Second-order bounds on the valence population of P in AlP

AlP has a bond of 2.08 Å, with z pointing from Al to P. Ĥ is the Coulomb Hamiltonian of 8 electrons (20 more are frozen) in 8 orbitals: 7σ² 8σ² 3π⁴ of Hartree–Fock (RHF) in cc-pVTZ, and the 4 virtual combinations closest to the STO-3G space. Its rounded integrals define a finite-basis problem, not the continuum one. Energies are in Eh, with totals counted from E(RHF) = −582.550 Eh. The Fock levels are 7σ −0.734 (80% on P), 8σ −0.396 (66% on Al), 3π −0.296 (79% on P), 9σ 0.019 (51% on Al), 4π 0.244 (79% on Al) and 10σ 0.554 (63% on Al). Percentages are uncertified weights of orbitals on atoms and, below, of vectors in excitations i → a of the RHF determinant (only the largest are listed).

ψ is the lowest of 492 ¹A₁ states (in C₂v), and A is the valence population of P, the number of electrons in its atomic orbitals. Operators are projected on these states. Atomic orbitals are the valence STO-3G functions, projected on the active orbitals and Löwdin-orthogonalized. Enclose ⟨A⟩ in ψ with a width quadratic in the error of the trial states φ: configuration interaction truncated by excitation rank. A sharp floor under the second level may be used. Bounds are rounded outwards. Widths are taken from the printed bounds; other table entries, intermediate steps and diagnostics use unrounded values.

As exceptions, shares of the width and ratios quoted in the text come from the printed numbers. The bound s on the sine of φ's angle to ψ is rounded up.

The one-electron matrix of A has the rounded eigenvalues 0 (×4), 1 (×4). Filling the unrounded ones from either end with 4 pairs gives A₋ = 0 ≤ A ≤ A₊ = 8. The second ¹A₁ level (92% 3π² → 9σ²), rounded down, is β = 0.088. A verified Cholesky factorization of Ĥ − β plus a rank-one term proves that only ψ lies below it (this step needs the whole matrix, and is not timed below). Let E and a be the means in φ, r = (Ĥ − E)φ, σ = ‖r‖ and f = (A − a)φ. By Temple and Eckart, the sine of φ's angle to ψ is at most s = σ/√(σ² + (β − E)²).

For x ⊥ φ, subtracting [Ĥ, |x⟩⟨φ| − |φ⟩⟨x|] from A leaves ⟨A⟩ unchanged since ψ is an eigenstate (the hypervirial theorem). In φ, the mean becomes a′ = a − 2⟨r, x⟩ and the spread ρ = ‖f − Kx‖, where K is Ĥ − E projected off φ. Splitting ψ along and across φ then puts ⟨A⟩ between a′ ∓ 2sρ + s²(A∓ − a′ ∓ 2σ‖x‖), and solving Kx ≈ f removes the term linear in s.

CISDTQ5 has E = −0.0762 and σ = 0.008302, so s = 0.008302/√(0.008302² + 0.1642²) ≈ 0.0505. It has a = 5.3787, ‖f‖ = 0.8434 and ⟨r, f⟩ = 4.46×10⁻⁵. On f, K has mean 0.61231 and root mean square 0.65938, so the best multiple is x = (0.61231/0.65938²) f = 1.41 f, with ρ = 0.8434×√(1 − (0.61231/0.65938)²) ≈ 0.313. With x minimizing ρ among m vectors f, Kf, …:
m | ms | ρ | ‖x‖ | a′ | 2sρ | lower | upper
0 | – | 0.843 | 0 | 5.3787 | 0.0852 | 5.27 | 5.48
1 | 2 | 0.313 | 1.19 | 5.3786 | 0.0316 | 5.333 | 5.417
2 | 8 | 0.135 | 1.52 | 5.3783 | 0.0137 | 5.350 | 5.399
4 | 16 | 0.0469 | 1.62 | 5.3785 | 0.00474 | 5.359 | 5.390
8 | 22 | 0.0106 | 1.64 | 5.3784 | 0.00107 | 5.363 | 5.387
16 | 34 | 0.000456 | 1.64 | 5.3784 | 4.61×10⁻⁵ | 5.364 | 5.386
32 | 48 | 1.93×10⁻⁷ | 1.64 | 5.3784 | 1.95×10⁻⁸ | 5.364 | 5.386

At m = 8 the bounds are 5.3784 − 0.00107 − 0.00255×(5.378 + 0.027) and 5.3784 + 0.00107 + 0.00255×(2.622 + 0.027). The two terms in ρ are then 8.9% of the width, against 81% at m = 0. The last x is 66% 3π → 4π, 12% 8σ → 9σ and 4.7% 8σ² 3π → 9σ² 4π, and its largest contributions to a′ − a are −0.00012 (8σ² 3π⁴ → 9σ² 4π⁴), −7.9×10⁻⁵ (7σ 8σ² 3π³ → 9σ² 4π³ 10σ) and −4.4×10⁻⁵ (7σ² 8σ² 3π² → 9σ² 4π² 10σ²).

Diagonalization gives 5.3784, from which these errors are counted. Each row uses the first m within 15% of its best width (before clipping to A's range), and the last column divides its width by 0.0702, the distance from RHF's 5.4486 to the uncertified true 5.3784 (A₋ or A₊ marks a bound no better than that):
φ | dimension | σ | s | error of a | of the last a′ | width at m = 0 | m used | lower | upper | relative width
RHF | 1 | 0.258 | 0.947 | 0.070 | −0.020 | 8.0 | 1 | A₋ | A₊ | 110
CISD | 51 | 0.101 | 0.539 | −0.0048 | 0.0024 | 4.3 | 4 | 3.5 | 6.4 | 41
CISDT | 159 | 0.0734 | 0.416 | 0.014 | 0.00031 | 2.9 | 4 | 4.3 | 6.0 | 24
CISDTQ | 333 | 0.0262 | 0.159 | −0.0014 | 0.00020 | 0.75 | 8 | 5.23 | 5.46 | 3.3
CISDTQ5 | 441 | 0.00830 | 0.0505 | 0.00031 | 8.9×10⁻⁶ | 0.21 | 8 | 5.363 | 5.387 | 0.34
CISDTQ56 | 485 | 0.00259 | 0.0158 | −2.9×10⁻⁶ | 8.6×10⁻⁷ | 0.056 | 16 | 5.3770 | 5.3791 | 0.030

From CISD to CISDTQ56, s falls 34-fold, the plain width 77-fold and the corrected one 1400-fold. The RHF value, 5.44861, is first excluded by CISDTQ5, and CISDTQ56 proves that correlation in this space lowers ⟨A⟩ by 0.0695 to 0.0717. The net charge on P, 5 − ⟨A⟩, lies in [−0.3791, −0.3770]. Of the uncertified shift, −0.0702, changes of occupation (chiefly 7σ −0.012, 8σ −0.121, 3π −0.078, 9σ +0.114 and 4π +0.085) supply −0.0347. The other −0.0355 is off-diagonal, A_pq times the density matrix, with its largest terms from 3π–4π (4×0.407×(−0.0681) ≈ −0.11), 8σ–9σ (2×0.349×0.0659 ≈ 0.046) and 8σ–10σ (2×0.154×0.0609 ≈ 0.019).

Changing Al–P from 2.08 Å, with new orbitals, CISDTQ56 gives:
Al–P | RHF | range | s | m | ρ | a′ | lower | upper
1.80 Å | 5.359 | [0, 8] | 0.012 | 16 | 0.00025 | 5.2893 | 5.2885 | 5.2897
2.40 Å | 5.54 | [0, 8] | 0.017 | 16 | 0.00096 | 5.4645 | 5.4629 | 5.4653
2.80 Å | 5.64 | [0, 8] | 0.012 | 16 | 0.00073 | 5.5671 | 5.5663 | 5.5675
3.30 Å | 5.728 | [0, 8] | 0.0064 | 16 | 0.00047 | 5.67265 | 5.67241 | 5.67276

So ⟨A⟩ rises at each step from 1.80 Å to 3.30 Å.